Choosing N-representability conditions beyond P, Q and G: one Ge=C bond and two Ge–H σ bonds of germene with its H3–C–Ge–H5 dihedral at 20°

Germene (CH₄Ge, SMILES C=[GeH2]), turned about its C–Ge bond so that the dihedral H3–C–Ge–H5 is 20° (from 32°). Bond lengths in Å: C–Ge 1.80; Ge–H5, Ge–H6 1.50. We keep 8 electrons in 8 localized RHF/def2-SVP orbitals, and freeze the other 34. Filled in the mean field: 1 = σ(C–Ge), 2 = σ(Ge–H6), 3 = σ(Ge–H5), 4 = π(C–Ge). Empty: 5 = π*(C–Ge), 6 = σ*(Ge–H6), 7 = σ*(Ge–H5), 8 = σ*(C–Ge).

H = Σ h_pq E_pq + ½ Σ (pq|rs)(E_pq E_rs − δ_qr E_ps), where E_pq = a_p†a_q + b_p†b_q, and a and b annihilate up and down electrons. Our bounds are for this finite model, defined by these rounded integrals, with h_pq = h_qp, (pq|rs) = (qp|rs) = (rs|pq) and all others zero. Repulsion integrals under 15 were replaced by their mean field. All energies are in millihartree.
h11 = −3096, h22 = −2680, h33 = −2674, h44 = −2397, h55 = −2270, h66 = −2093, h77 = −2102, h88 = −2235, h12 = −75, h13 = −72, h15 = 42, h16 = −53, h17 = −52, h18 = −23, h23 = −80, h24 = 11, h25 = 15, h26 = −151, h27 = −80, h28 = 113, h34 = 23, h36 = −78, h37 = −150, h38 = 116, h45 = 8, h48 = −22, h56 = −40, h57 = −39, h67 = −28, h68 = 72, h78 = 69
(11|11) = 602, (11|22) = 264, (11|33) = 263, (11|44) = 411, (11|55) = 387, (11|66) = 291, (11|77) = 291, (11|88) = 490, (22|22) = 571, (22|33) = 268, (22|44) = 237, (22|55) = 267, (22|66) = 489, (22|77) = 291, (22|88) = 279, (33|33) = 572, (33|44) = 237, (33|55) = 267, (33|66) = 288, (33|77) = 486, (33|88) = 281, (44|44) = 369, (44|55) = 356, (44|66) = 255, (44|77) = 255, (44|88) = 366, (55|55) = 367, (55|66) = 277, (55|77) = 278, (55|88) = 366, (66|66) = 463, (66|77) = 302, (66|88) = 295, (77|77) = 458, (77|88) = 296, (88|88) = 444
(14|14) = 55, (15|15) = 20, (16|16) = 15, (18|18) = 104, (25|25) = 16, (26|26) = 114, (27|27) = 18, (28|28) = 16, (35|35) = 16, (36|36) = 17, (37|37) = 112, (38|38) = 17, (45|45) = 111, (48|48) = 21, (56|56) = 15, (57|57) = 15, (58|58) = 29, (67|67) = 20, (68|68) = 19, (78|78) = 20
(11|15) = −17, (11|16) = −21, (11|17) = −17, (11|18) = 82, (11|26) = 43, (11|28) = −36, (11|37) = 43, (11|38) = −37, (11|45) = 70, (11|48) = 19, (11|58) = −16, (11|67) = −29, (11|68) = −24, (11|78) = −17, (22|16) = 37, (22|18) = −37, (22|25) = −15, (22|26) = −81, (22|36) = 39, (22|37) = 41, (22|45) = −52, (22|58) = 17, (22|67) = 22, (22|68) = −18, (22|78) = 29, (33|17) = 34, (33|18) = −38, (33|26) = 40, (33|27) = 40, (33|37) = −82, (33|45) = −53, (33|57) = 15, (33|67) = 27, (33|68) = 29, (33|78) = −24, (44|18) = 46, (44|26) = 32, (44|28) = −20, (44|37) = 32, (44|38) = −21, (44|45) = 61, (44|67) = −17, (55|18) = 41, (55|26) = 34, (55|28) = −15, (55|37) = 33, (55|38) = −16, (55|45) = 45, (66|16) = 26, (66|18) = −33, (66|26) = −70, (66|36) = 27, (66|37) = 38, (66|45) = −44, (66|78) = 15, (77|17) = 22, (77|18) = −34, (77|26) = 38, (77|27) = 26, (77|37) = −69, (77|45) = −45, (77|67) = 17, (77|78) = −15, (88|18) = 67, (88|26) = 38, (88|28) = −23, (88|37) = 37, (88|38) = −24, (88|45) = 51, (88|67) = −16, (88|68) = −15
(14|18) = 17, (14|45) = 25, (14|58) = 29, (15|48) = 16, (18|45) = 77, (18|58) = −15

How cheaply can we bound the energy E of the lowest singlet to within 1? The variational 2-RDM (two-electron reduced density matrix) lower bound, or bootstrap, is a semidefinite program. Its unknowns are the one- and two-body moments (expectation values), and it minimizes ⟨H⟩ under conditions that the true state meets. The moments that it finds, the minimizer, need not be those of any state. They can be taken real, and averaged over spin rotations. We start with the sum rules ⟨N⟩ = 8, ⟨E_pq N⟩ = 8⟨E_pq⟩ and ⟨S²⟩ = 0, and with ⟨O†O⟩ ≥ 0 for every O that removes two electrons (the P condition), adds two (Q) or moves one (G). At each step we try further conditions, going on to larger ones, up to a limit, if none gains much. We shortlist them by their results, and from that list keep the cheapest that meets the target, or else the cheapest that gains at least half as much as the best.

For orbital 1, say, α1 = a1†a1, β1 = b1†b1, α1′ = 1 − α1, n1 = E11, m1 = 2 − n1, S1 is its spin, and z1, s1 and d1 project on zero, single and double occupation. A configuration lists the number of electrons in each orbital. The upper bound comes from a truncated configuration-interaction (CI) trial state, here multireference CISD (up to two electrons moved from 22220000 or 22202000), at −13038.20. Its main configurations, with their weights rounded down, are 22220000 91.5%, 22202000 5.2%, 12211001 0.92%, 20220200 0.74%, 22020020 0.70%, 02220002 0.36%. We build several such states with the help of full CI, which is affordable here, and pick one with a small error. Full CI also guides the search, by showing how much is left to gain. Numbers are computed in floating point unless they are called proved. Proved bounds are rounded outwards. Unproved energies and gains can be off by 1 in their last digit, as we round them so that they add up. Working uses the printed numbers, an expectation value given without working uses the unrounded moments, and a 0 may be a small number rounded.

Step 1. P, Q and G give −13045.22, which leaves a gap of 7.02. We show a few of the moments, rounded, in units of 10⁻⁴. We mostly pick ones that differ a lot from the trial state's, or that a test below depends on.
moment | meaning | trial state | minimizer
d8 | σ*(C–Ge) doubly occupied | 46 | 74
m3n8 | holes in σ(Ge–H5) times electrons in σ*(C–Ge) | 5 | 225
n7n8 | electrons in σ*(Ge–H5) times electrons in σ*(C–Ge) | 1 | 229
S4·S8 | spin correlation of π(C–Ge) and σ*(C–Ge) | 22 | 37
S5·S8 | spin correlation of π*(C–Ge) and σ*(C–Ge) | −45 | −62
E73² | a pair from σ(Ge–H5) to σ*(Ge–H5) | −1700 | −1976
E81E54 | electrons from σ(C–Ge) to σ*(C–Ge) and from π(C–Ge) to π*(C–Ge) | −1653 | −1842
Against the trial state, the minimizer changes the terms of H that move no electrons by +14.2. Among the others, it saves most on moving two electrons from σ(C–Ge) and π(C–Ge) to π*(C–Ge) and σ*(C–Ge) (−3.1), then a pair from σ(Ge–H5) to σ*(Ge–H5) (−3.1), then a pair from σ(Ge–H6) to σ*(Ge–H6) (−2.9).
With K = n5 + n6 + n7 + n8 electrons excited, ⟨K(K − 1)⟩/⟨K⟩ would be 1 for double excitations alone. It is 1.06 in the trial state and 2.05 in the minimizer, whose excitations come in larger bunches.

Erdahl's T2 condition is ⟨O†O + OO†⟩ ≥ 0 for any sum O of products of a creator followed by two annihilators. The three-body terms cancel. The negative eigenvalues of the whole T2 matrix, over spin orbitals, add up to −18080 in those units, with most weight on products of the orbitals 5†46 (2%), 7†38 (2%), 8†47 (1%) and 5†47 (1%).

To find the numbered tests, we scan thousands of simple inequalities at the minimizer, and pick a few that it breaks, favouring short ones with a large estimated gain. For contrast, we sometimes add one that it meets.

(1) The spin of π(C–Ge) can couple to σ*(C–Ge) only while that holds one electron, and S4·S8 is −¾ in a singlet and ¼ in a triplet. So S4·S8 ≤ ¼ s8.
⟨¼ s8 − S4·S8⟩ = ¼(95) − 37 = −13.25, which is impossible. The trial state gives 2.1.

(2) The spin of σ*(C–Ge) can't pair fully with σ(C–Ge) and π*(C–Ge) at once. They have spin j ≤ 1, and its product with a spin ½ is at least −(j + 1)/2. So S8·(S1 + S5) ≥ −s8.
⟨s8 + S1·S8 + S5·S8⟩ = 95 + (−54) + (−62) = −21, which is impossible. The trial state gives 4.3.

T2′ extends T2 by letting each of its two squares add its own single annihilators, on any of the same orbitals, to O. Braces limit O to some orbitals. Three sets in braces give the orbitals for each of O's three factors. Doublet or quartet limits O to that spin. We can ask that a few orbitals have a positive reduced density matrix, with only the electron numbers and spins that the other orbitals can complete. Its higher moments are new unknowns, shared with any other condition on those orbitals.
A condition's cost is its number of Lagrange multipliers: one for an equation or inequality, and r(r + 1)/2 for each spin block with r rows, which makes 6304 for P, Q and G. Its least eigenvalue is that of its matrix at the current minimizer, in the moments' units, with a row for each distinct product of operators. Its gain is the rise in the bound when we add it and solve again. A density matrix has a row for each allowed state. Higher moments are chosen to make the least eigenvalue as large as possible, even where kept conditions share them.
To search for good orbitals for a type of condition, we estimate the gains of many choices, solve with up to three of the most promising, and list the best. Other candidates may just take the orbitals of a numbered test. In all we solve with 13 conditions, and list 8.
condition | cost | least eigenvalue | gain
density matrix of {4,8} | 15 | −7.8 | 0.14
(1) for every choice of orbitals | 56 | – | 0.14
T2′ on {4,8} | 81 | −30 | 0.13
density matrix of {1,5,8} | 105 | −2.2 | 0.32
T2′ on {7}†{6,7}{4,5,8} | 274 | −25 | 0.32
quartet T2 on {5,6,7,8} | 300 | −59 | 0.78
T2 on {4,6,7} | 423 | −55 | 0.31
quartet T2 on {6,7}†{2,3,6,7}{1,4,5,6,7,8} | 903 | −56 | 0.92
We keep quartet T2 on {5,6,7,8}, and the gap falls to 6.24.

Step 2.
moment | meaning | trial state | minimizer
d8 | σ*(C–Ge) doubly occupied | 46 | 74
z4 | π(C–Ge) empty | 542 | 586
m2m4 | holes in σ(Ge–H6) times holes in π(C–Ge) | 20 | 311
m4n6 | holes in π(C–Ge) times electrons in σ*(Ge–H6) | 26 | 328
E81E54 | electrons from σ(C–Ge) to σ*(C–Ge) and from π(C–Ge) to π*(C–Ge) | −1653 | −1867
⟨K(K − 1)⟩/⟨K⟩ is 2.13, against 1.06 in the trial state.

The negative eigenvalues of T2 add up to −15241, led by 5†46 (2%), 4†25 (2%), 5†45 (2%) and 4†45 (2%).

(3) W = 3 S5·S8 − 5 S4·S8 vanishes unless σ*(C–Ge) has an unpaired electron. If only orbital 5 has one too, W ≥ −9/4, and if only 4 has, W ≥ −5/4. If both have, W is −½ in the quartet and −3 or 4 in the doublets. So W ≥ −3 s8.
⟨3 s8 + 3 S5·S8 − 5 S4·S8⟩ = 3(98) + 3(−63) − 5(39) = −90, which is impossible. The trial state gives 47.

(4) An orbital that is empty or doubly occupied acts as a spin ½ (Anderson's pseudospin), which adding a pair flips. W = ¼[(n7 − 1)(n8 − 1) + (E78² + E87²)] is a product of the pseudospins of σ*(Ge–H5) and σ*(C–Ge). It is ¼ or −¾ if neither is singly occupied, and otherwise 0. So W ≤ ¼(1 − s8).
⟨¼(1 − s8) − W⟩ = ⟨¼ n7 + ½ d8 − ¼ n7n8 − ½ E87²⟩ = ¼(198) + ½(74) − ¼(208) − ½(35) = 17, so it holds. The trial state gives 54.

(5) The spin of σ*(C–Ge) can couple to π(C–Ge) only while that holds one electron. So S4·S8 ≤ ¼ s4.
⟨¼ s4 − S4·S8⟩ = ¼(107) − 39 = −12.25, which is impossible. The trial state gives 2.4. Mixing in 12.25/14.65 ≈ 84% of the trial state would repair it, so alone it can close at most that much of the gap.

We solve with 16 conditions, and list 11.
condition | cost | least eigenvalue | gain
(5) alone | 1 | – | 0.04
density matrix of {7,8} | 15 | 0.32 | 0.00
quartet T2 on {1,5,8} | 45 | −21 | 0.32
(5) for every choice of orbitals | 56 | – | 0.13
density matrix of {4,5,8} | 105 | −2.3 | 0.19
T2′ on {4,5,8}†{8}{1,4} | 231 | −19 | 0.25
(3) for every choice of orbitals | 336 | – | 0.09
T2 on {1,5,8} | 423 | −24 | 0.32
T2′ on {1,5,8} | 606 | −31 | 0.32
quartet T2 on {6,7}†{2,3,6,7}{1,4,5,6,7,8} | 903 | −16 | 0.28
quartet T2 on {1,2,3,4,5,6,8}†{1,5,8}{4,5,8} | 903 | −39 | 1.30
We keep quartet T2 on {1,2,3,4,5,6,8}†{1,5,8}{4,5,8}, and the gap falls to 4.94.

Step 3.
moment | meaning | trial state | minimizer
m2m4 | holes in σ(Ge–H6) times holes in π(C–Ge) | 20 | 315
m2n6 | holes in σ(Ge–H6) times electrons in σ*(Ge–H6) | 320 | 416
m4n6 | holes in π(C–Ge) times electrons in σ*(Ge–H6) | 26 | 333
n5n6 | electrons in π*(C–Ge) times electrons in σ*(Ge–H6) | 23 | 302
E81E54 | electrons from σ(C–Ge) to σ*(C–Ge) and from π(C–Ge) to π*(C–Ge) | −1653 | −1830
⟨K(K − 1)⟩/⟨K⟩ is 2.03, against 1.06 in the trial state.

T1 is like T2, but for products of three annihilators. The negative eigenvalues of T1 add up to −2351, led by 358 (4%), 446 (4%), 147 (4%) and 237 (4%). Those of T2 add up to −11391, led by 5†46 (3%), 4†25 (3%), 5†45 (2%) and 5†47 (1%).

(6) This tests the amplitude for moving a pair from π(C–Ge) to π*(C–Ge) with the T2′ operators u = E65a5, v = β6a6, w = E64a4 and x = m2a6, writing (u,v) for ⟨u†v + vu†⟩.
(u,u) = ⟨½ n6 + d5 − ½ n5n6⟩ = ½(225) + 568 − ½(302) = 529.5
(v,v) = ⟨α6β6 + α6′β6⟩ = ⟨½ n6⟩ = ½(225) = 112.5
(w,w) = ⟨1 − m4 − ½ n6 + z4 + ½ m4n6⟩ = 10000 − 1245 − ½(225) + 560 + ½(333) = 9369
(x,x) = ⟨m2 + 2 z2⟩ = 228 + 2(109) = 446
(u,v) = ⟨½ E65²⟩ = ½(24) = 12
(u,w) = ⟨½ E54²⟩ = ½(−4522) = −2261
(u,x) = 0
(v,w) = ⟨½ E64²⟩ = ½(120) = 60
(v,x) = ⟨½ m2n6⟩ = ½(416) = 208
(w,x) = 0
For O = 8u − 5v + 2w + 2x, (O,O) = 64(529.5) + 25(112.5) + 4(9369) + 4(446) − 80(12) + 32(−2261) + 32(0) − 20(60) − 20(208) + 8(0) = −2711.5, which is impossible. The trial state gives 4310. So alone it can close at most 2711.5/7021.5 ≈ 39% of the gap.

We solve with 30 conditions, and list 12. From a long list like this one we also drop some at random, but never the best of all.
condition | cost | least eigenvalue | gain
(6) alone | 1 | – | 0.04
quartet T2 on {1,5,8} | 45 | 0.88 | 0.00
T2′ on {4,8} | 81 | −2.6 | 0.01
T2 on {2,3,6} | 423 | −16 | 0.09
T2′ on {2,3,6} | 606 | −23 | 0.13
density matrix of {2,3,6,8} | 945 | −0.85 | 0.64
T1 on {1,2,3,6,7,8} | 2695 | −26 | 0.86
T2 on {3,4,5,6,7,8}†{6,7}{3,4,5} | 3294 | −50 | 0.24
quartet T2 on {1,2,3,6,7,8} | 4095 | −26 | 0.69
T1 on {2,3,4,5,6,7,8} | 6958 | −66 | 1.35
T2 on {2,3,4,5,6,8}†{6,7}{2,3,4,5,6,8} | 11802 | −53 | 0.55
quartet T2 on {2,3,4,5,7,8}†{1,3,4,5,6,7,8}{2,3,4,5,6,7,8} | 14196 | −59 | 1.25
The last addition has cut the gain of quartet T2 on {1,5,8} from 0.32 to 0.00. We keep T1 on {1,2,3,6,7,8}, and the gap falls to 4.08.

Step 4.
moment | meaning | trial state | minimizer
m2n5 | holes in σ(Ge–H6) times electrons in π*(C–Ge) | 26 | 327
m4n6 | holes in π(C–Ge) times electrons in σ*(Ge–H6) | 26 | 326
n5n6 | electrons in π*(C–Ge) times electrons in σ*(Ge–H6) | 23 | 310
E85n6 | an electron from π*(C–Ge) to σ*(C–Ge), times electrons in σ*(Ge–H6) | −1 | 108
E81E54 | electrons from σ(C–Ge) to σ*(C–Ge) and from π(C–Ge) to π*(C–Ge) | −1653 | −1816
Against the trial state, the minimizer changes the terms of H that move no electrons by +9.6. Among the others, it saves most on moving two electrons from σ(C–Ge) and π(C–Ge) to π*(C–Ge) and σ*(C–Ge) (−2.5), then a pair from σ(Ge–H6) to σ*(Ge–H6) (−2.0), then a pair from σ(Ge–H5) to σ*(Ge–H5) (−1.7).
⟨K(K − 1)⟩/⟨K⟩ is 1.89, against 1.06 in the trial state.

The negative eigenvalues of T1 add up to −1552, led by 255 (6%), 446 (6%), 358 (5%) and 258 (5%). Those of T2 add up to −7689, led by 4†25 (5%), 5†46 (5%), 5†47 (3%) and 4†35 (3%).

(7) This tests the amplitude for moving a pair from π(C–Ge) to π*(C–Ge) with the T2 operators u = E65a5, v = E64a4, w = E65a8 and x = E68a5.
(u,u) = ⟨½ n6 + d5 − ½ n5n6⟩ = 524
(v,v) = ⟨1 − m4 − ½ n6 + z4 + ½ m4n6⟩ = 9366
(w,w) = ⟨n6 − ½ n5n6 + ½ n5n8 − ½ n6n8 − 2 S5·S6⟩ = 90
(x,x) = ⟨n6 − ½ n5n6 + ½ n5n8 − ½ n6n8 − 2 S6·S8⟩ = 84
(u,v) = ⟨½ E54²⟩ = −2266
(u,w) = ⟨½ n5E85 − ½ E85n6 − ½ E65E86⟩ = −36
(u,x) = ⟨½ n5E85 + ½ E65E86⟩ = −35
(v,w) = ⟨½ E54E84⟩ = 13
(v,x) = ⟨½ E54E84⟩ = 13
(w,x) = ⟨−½ n6 + ¼ n5n6 − ¼ n5n8 + ¼ n6n8 + S5·S6 − S5·S8 + S6·S8⟩ = 5
For O = 4u + v + w + x, (O,O) = 16(524) + 9366 + 90 + 84 + 8(−2266) + 8(−36) + 8(−35) + 2(13) + 2(13) + 2(5) = −710, which is impossible. The trial state gives 1493.

We solve with 6 conditions, and list 5.
condition | cost | least eigenvalue | gain
density matrix of {4,5,6,8} | 945 | −1.4 | 0.34
quartet T2 on {1,4,5,6,7,8} | 4095 | −66 | 0.50
T1 on {2,3,4,5,6,7,8} | 6958 | −76 | 0.73
T2 on {1,4,5,6,8} | 9150 | −80 | 0.49
quartet T2 on {1,2,3,4,5,6,7,8}†{1,4,5,6,7,8}{3,4,5,6,7,8} | 14196 | −70 | 1.00
We keep quartet T2 on {1,4,5,6,7,8}, and the gap falls to 3.58.

Step 5.
moment | meaning | trial state | minimizer
m1m3 | holes in σ(C–Ge) times holes in σ(Ge–H5) | 1 | 126
m3n8 | holes in σ(Ge–H5) times electrons in σ*(C–Ge) | 5 | 133
n7n8 | electrons in σ*(Ge–H5) times electrons in σ*(C–Ge) | 1 | 115
E62² | a pair from σ(Ge–H6) to σ*(Ge–H6) | −1745 | −1905
E81E54 | electrons from σ(C–Ge) to σ*(C–Ge) and from π(C–Ge) to π*(C–Ge) | −1653 | −1806
⟨K(K − 1)⟩/⟨K⟩ is 1.55, against 1.06 in the trial state.

The negative eigenvalues of T1 add up to −690, led by 256 (6%), 246 (6%), 347 (6%) and 158 (6%). Those of T2 add up to −3634, led by 5†45 (2%), 2†37 (2%), 4†45 (2%) and 5†37 (2%).

We solve with 10 conditions, and list 8.
condition | cost | least eigenvalue | gain
density matrix of {3,5,7,8} | 945 | −0.56 | 0.26
quartet T2 on {1,2,3,5,6,8} | 4095 | −11 | 0.14
T2 on {1,3,4,5,7} | 9150 | −24 | 0.15
quartet T2 on {1,2,3,4,6,7,8}†{1,3,5,6,7,8}{2,3,5,6,7,8} | 10878 | −13 | 0.32
quartet T2 on {1,2,3,4,5,6,7,8}†{1,4,5,6,7,8}{3,4,5,6,7,8} | 14196 | −15 | 0.50
all of T1 | 15792 | −19 | 1.17
quartet T2 | 25200 | −19 | 0.82
T2′ on {1,2,3,4,5,6,8}†{3,4,5}{2,4,5,6,7,8} | 34485 | −61 | 0.59
We keep all of T1, and the gap falls to 2.41.

Step 6.
moment | meaning | trial state | minimizer
m1m3 | holes in σ(C–Ge) times holes in σ(Ge–H5) | 1 | 102
m1n7 | holes in σ(C–Ge) times electrons in σ*(Ge–H5) | 2 | 101
m3n8 | holes in σ(Ge–H5) times electrons in σ*(C–Ge) | 5 | 106
E62² | a pair from σ(Ge–H6) to σ*(Ge–H6) | −1745 | −1885
E81E54 | electrons from σ(C–Ge) to σ*(C–Ge) and from π(C–Ge) to π*(C–Ge) | −1653 | −1805
⟨K(K − 1)⟩/⟨K⟩ is 1.45, against 1.06 in the trial state.

The negative eigenvalues of T2 add up to −828, led by 5†45 (5%), 7†37 (4%), 4†45 (4%) and 6†26 (4%).

We solve with 7 conditions, and list 6.
condition | cost | least eigenvalue | gain
density matrix of {1,2,3,7} | 945 | −0.43 | 0.14
quartet T2 on {2,3,5,6,7,8}†{2,3,5,6,7,8}{3,4,5,6,7,8} | 8001 | −2.6 | 0.06
T2 on {1,2,4,5,8} | 9150 | −22 | 0.15
quartet T2 | 25200 | −3.7 | 0.18
T2′ on {1,2,4,5,6,8} | 30201 | −41 | 0.43
T2 on {1,2,3,4,5,6,8} | 69874 | −40 | 0.71
We keep T2′ on {1,2,4,5,6,8}, and the gap falls to 1.98.

Step 7.
moment | meaning | trial state | minimizer
m1m3 | holes in σ(C–Ge) times holes in σ(Ge–H5) | 1 | 91
m1n7 | holes in σ(C–Ge) times electrons in σ*(Ge–H5) | 2 | 93
n7n8 | electrons in σ*(Ge–H5) times electrons in σ*(C–Ge) | 1 | 89
E73² | a pair from σ(Ge–H5) to σ*(Ge–H5) | −1700 | −1820
E81E54 | electrons from σ(C–Ge) to σ*(C–Ge) and from π(C–Ge) to π*(C–Ge) | −1653 | −1762
Against the trial state, the minimizer changes the terms of H that move no electrons by +5.46. Among the others, it saves most on moving two electrons from σ(C–Ge) and π(C–Ge) to π*(C–Ge) and σ*(C–Ge) (−1.70), then a pair from σ(Ge–H5) to σ*(Ge–H5) (−1.35), then a pair from σ(Ge–H6) to σ*(Ge–H6) (−1.14).
⟨K(K − 1)⟩/⟨K⟩ is 1.29, against 1.06 in the trial state.

The negative eigenvalues of T2 add up to −594, led by 7†37 (7%), 5†45 (5%), 3†37 (4%) and 7†77 (4%).

condition | cost | least eigenvalue | gain
quartet T2 | 25200 | −3.2 | 0.13
T2 on {1,2,3,4,5,6,8} | 69874 | −20 | 0.33
T2′ on {1,2,3,5,6,7,8} | 74781 | −37 | 0.41
T2′ on {1,2,3,4,5,6,7,8}†{1,3,5,7,8}{1,4,5,6,7,8} | 80776 | −51 | 0.59
We keep T2 on {1,2,3,4,5,6,8}, and the gap falls to 1.65.

Step 8.
moment | meaning | trial state | minimizer
m1m3 | holes in σ(C–Ge) times holes in σ(Ge–H5) | 1 | 37
m1n7 | holes in σ(C–Ge) times electrons in σ*(Ge–H5) | 2 | 34
m3n8 | holes in σ(Ge–H5) times electrons in σ*(C–Ge) | 5 | 41
E73² | a pair from σ(Ge–H5) to σ*(Ge–H5) | −1700 | −1812
E81E54 | electrons from σ(C–Ge) to σ*(C–Ge) and from π(C–Ge) to π*(C–Ge) | −1653 | −1738

The negative eigenvalues of T2 add up to −190, led by 7†37 (5%), 7†27 (4%), 3†37 (3%) and 2†37 (3%).

condition | cost | least eigenvalue | gain
T2′ on {1,4,5,7,8} | 10455 | −1.9 | 0.02
T2′ on {1,2,3,6,7,8}†{3,6,7,8}{1,2,3,6,7,8} | 24480 | −7.7 | 0.08
quartet T2 | 25200 | −2.0 | 0.07
We keep T2′ on {1,2,3,6,7,8}†{3,6,7,8}{1,2,3,6,7,8}, and the gap falls to 1.57.

We stop here, at our limit of eight steps.

These eight additions cost 148340, and fall short of the target. Leaving out each addition in turn would lose 0.00, 0.00, 0.00, 0.01, 0.27, 0.05, 0.21 and 0.08. For comparison, P, Q and G would leave 2.56 with all of T1 at a cost of 15792, or 0.99 with all of T2′ at a cost of 164856.

For the conditions that we kept, the Lagrange multipliers write H as a constant plus terms with nonnegative expectation values (a sum-of-squares certificate, too long to print). Rounding them and the trial state, checking in exact arithmetic and rounding the result outwards proves −13039.77 ≤ E ≤ −13038.19.
Evaluating the certificate in the trial state shows where the remaining gap is, rounded so as to add up: 0.11 in P, 0.14 in Q, 0.45 in G, 0.03 in quartet T2 on {1,4,5,6,7,8}, 0.16 in all of T1, 0.16 in T2′ on {1,2,4,5,6,8}, 0.36 in T2 on {1,2,3,4,5,6,8} and 0.16 in T2′ on {1,2,3,6,7,8}†{3,6,7,8}{1,2,3,6,7,8}. The other conditions have under 0.01 each. Full CI gives −13039.08, so 0.88 of the gap is the trial state's own error.